Temple and Schur bounds for Ni₅ as a ring of 5 with second-neighbour bonds

All 5 sites are Ni²⁺ (s = 1). H = Σ J Sᵢ·Sⱼ over 10 bonds (model values, cm⁻¹):
J = 20 on 1–4, 2–4
J = 8 on 1–3, 3–5
J = 7 on 2–5
J = 4 on 1–2, 1–5, 2–3, 3–4, 4–5
Bound E(S), the lowest energy of total spin S, and find the ground state's spin.

Bounds are rounded outwards (lower ones down, upper ones up), and the squared elements w and the terms of Schur's sum are rounded up. Errors and differences come from the printed numbers.

With S(…) summing spins, H is H₀ = 4 S₁·S₂ + 20 S(1,2)·S₄ + 8 S₃·S₅ + 4 S(1,2,4)·S(3,5) plus V = 4 S₁·S₃ + 3 S₂·S₅. If S(1,2), S(1,2,4) and S(3,5) have spins a, b and c, H₀ has Kambe's levels ε = −8 a(a+1) + 8 b(b+1) + 2 c(c+1) + 2 S(S+1) − 44. Piece by piece,
  4 S₁·S₃ ≥ −4×1×(1 + 1) = −8
  3 S₂·S₅ ≥ −3×1×(1 + 1) = −6
So V ≥ −8 − 6 = −14.

By Weyl, a sector's nth level is at least its nth ε − 14; ρ is this bound for n = 2. Its first Kambe state has ⟨H⟩ = η ≥ E, where each bond of V adds J × projection factors × the dot product of the groups it joins. V's squared elements w to other states follow from 6j symbols, and only nonzero ones are listed. Temple gives E ≥ η − Σw/(ρ − η) if η < ρ. The Schur complement gives E ≥ L if L < ρ and Σ w/(ε − 14 − L) ≤ η − L.

S = 0, 6 multiplets: (a, b, c) = (2, 1, 1) at ε = −72, (1, 0, 0) at −60, (1, 1, 1) at −40, (2, 2, 2) at −32, …
  η = −72 + 4×(3/4)×(1/2)×(−2) + 3×(3/4)×(1/2)×(−2) = −77.25, and ρ = −74.
  To (1, 0, 0) at −60: w = (4 + 3)²×5/9 < 27.223
  To (1, 1, 1) at −40: w = (4 − 3)²×5/48 < 0.10417
  To (2, 2, 2) at −32: w = (4 − 3)²×3/16 = 0.1875
  To (1, 2, 2) at 0: w = (4 + 3)²×1/144 < 0.34028
  Temple: E ≥ −77.25 − 27.85495/3.25 ≥ −85.83.
  Schur: L = −81.1 works, as 27.223/7.1 + 0.10417/27.1 + 0.1875/35.1 + 0.34028/67.1 ≤ 3.8343 + 0.0039 + 0.0054 + 0.0051 = 3.8487 ≤ 3.85.

S = 1, 15 multiplets: (a, b, c) = (2, 1, 0) at ε = −72, (2, 1, 1) at −68, (2, 1, 2) at −60, (1, 0, 1) at −52, …
  η = −72 + 0 + 0 = −72, and ρ = −82.
  To (2, 1, 1) at −68: w = (4 − 3)²×3/4 = 0.75
  To (1, 0, 1) at −52: w = (4 + 3)²×5/27 < 9.075
  To (1, 1, 1) at −36: w = (4 + 3)²×5/36 < 6.806
  To (2, 2, 1) at −36: w = (4 − 3)²×1/4 = 0.25
  To (1, 2, 1) at −4: w = (4 + 3)²×1/108 < 0.4538
  Temple fails, as η ≥ ρ.
  Schur: L = −82.09 works, as 0.75/0.09 + 9.075/16.09 + 6.806/32.09 + 0.25/32.09 + 0.4538/64.09 ≤ 8.334 + 0.565 + 0.213 + 0.008 + 0.008 = 9.128 ≤ 10.09.

S = 2, 15 multiplets: (a, b, c) = (2, 1, 1) at ε = −60, (2, 1, 2) at −52, (1, 0, 2) at −36, (2, 2, 0) at −32, …
  η = −60 + 4×(3/4)×(1/2) + 3×(3/4)×(1/2) = −57.375, and ρ = −66.
  To (2, 1, 2) at −52: w = (4 − 3)²×27/64 < 0.4219
  To (1, 0, 2) at −36: w = (4 + 3)²×5/36 < 6.806
  To (2, 2, 0) at −32: w = (4 − 3)²×3/20 = 0.15
  To (1, 1, 1) at −28: w = (4 − 3)²×5/192 < 0.02605
  To (2, 2, 1) at −28: w = (4 + 3)²×27/320 < 4.135
  To (1, 1, 2) at −20: w = (4 + 3)²×5/64 < 3.829
  To (2, 2, 2) at −20: w = (4 − 3)²×21/320 < 0.06563
  To (1, 2, 0) at 0: w = (4 + 3)²×1/180 < 0.2723
  To (1, 2, 1) at 4: w = (4 − 3)²×1/320 = 0.003125
  To (1, 2, 2) at 12: w = (4 + 3)²×7/2880 < 0.1191
  Temple fails, as η ≥ ρ.
  Schur: L = −66.06 works, as 0.4219/0.06 + 6.806/16.06 + 0.15/20.06 + 0.02605/24.06 + 4.135/24.06 + 3.829/32.06 + 0.06563/32.06 + 0.2723/52.06 + 0.003125/56.06 + 0.1191/64.06 ≤ 7.032 + 0.424 + 0.008 + 0.002 + 0.172 + 0.12 + 0.003 + 0.006 + 0.001 + 0.002 = 7.77 ≤ 8.685.

Diagonalization certifies −78.74588 ≤ E(0) ≤ −78.74587. Errors from that upper end, relative to η − E ≈ −77.25 + 78.74587 = 1.49587, with Schur and Ritz keeping the lowest Kambe states exactly:
  Weyl: ≥ −86 (485%)
  Temple: ≥ −85.83 (474%)
  1 state: ≥ −81.1 (157%), ≤ −77.25 (100%)
  2 states: ≥ −78.756 (0.68%), ≤ −78.705 (2.7%)
  3 states: ≥ −78.7553 (0.63%), ≤ −78.705 (2.7%)
  5 states: ≥ −78.74676 (0.059%), ≤ −78.7393 (0.44%)
Second-order perturbation theory, −77.25 − 27.223/12 − 0.10417/32 − 0.1875/40 − 0.34028/72 ≈ −79.53, is too low by 52% of η − E.

For other spins Weyl gives E(3) ≥ −54 from (2, 1, 2), E(4) ≥ −6 from (2, 2, 2), E(5) ≥ 62 from (2, 3, 2). That leaves S = 0 and 1 open. With every sector diagonalized, E(0) ≤ −78.74587 and any other spin has E ≥ −73.011, so 0 is lowest, by at least 5.73487 cm⁻¹.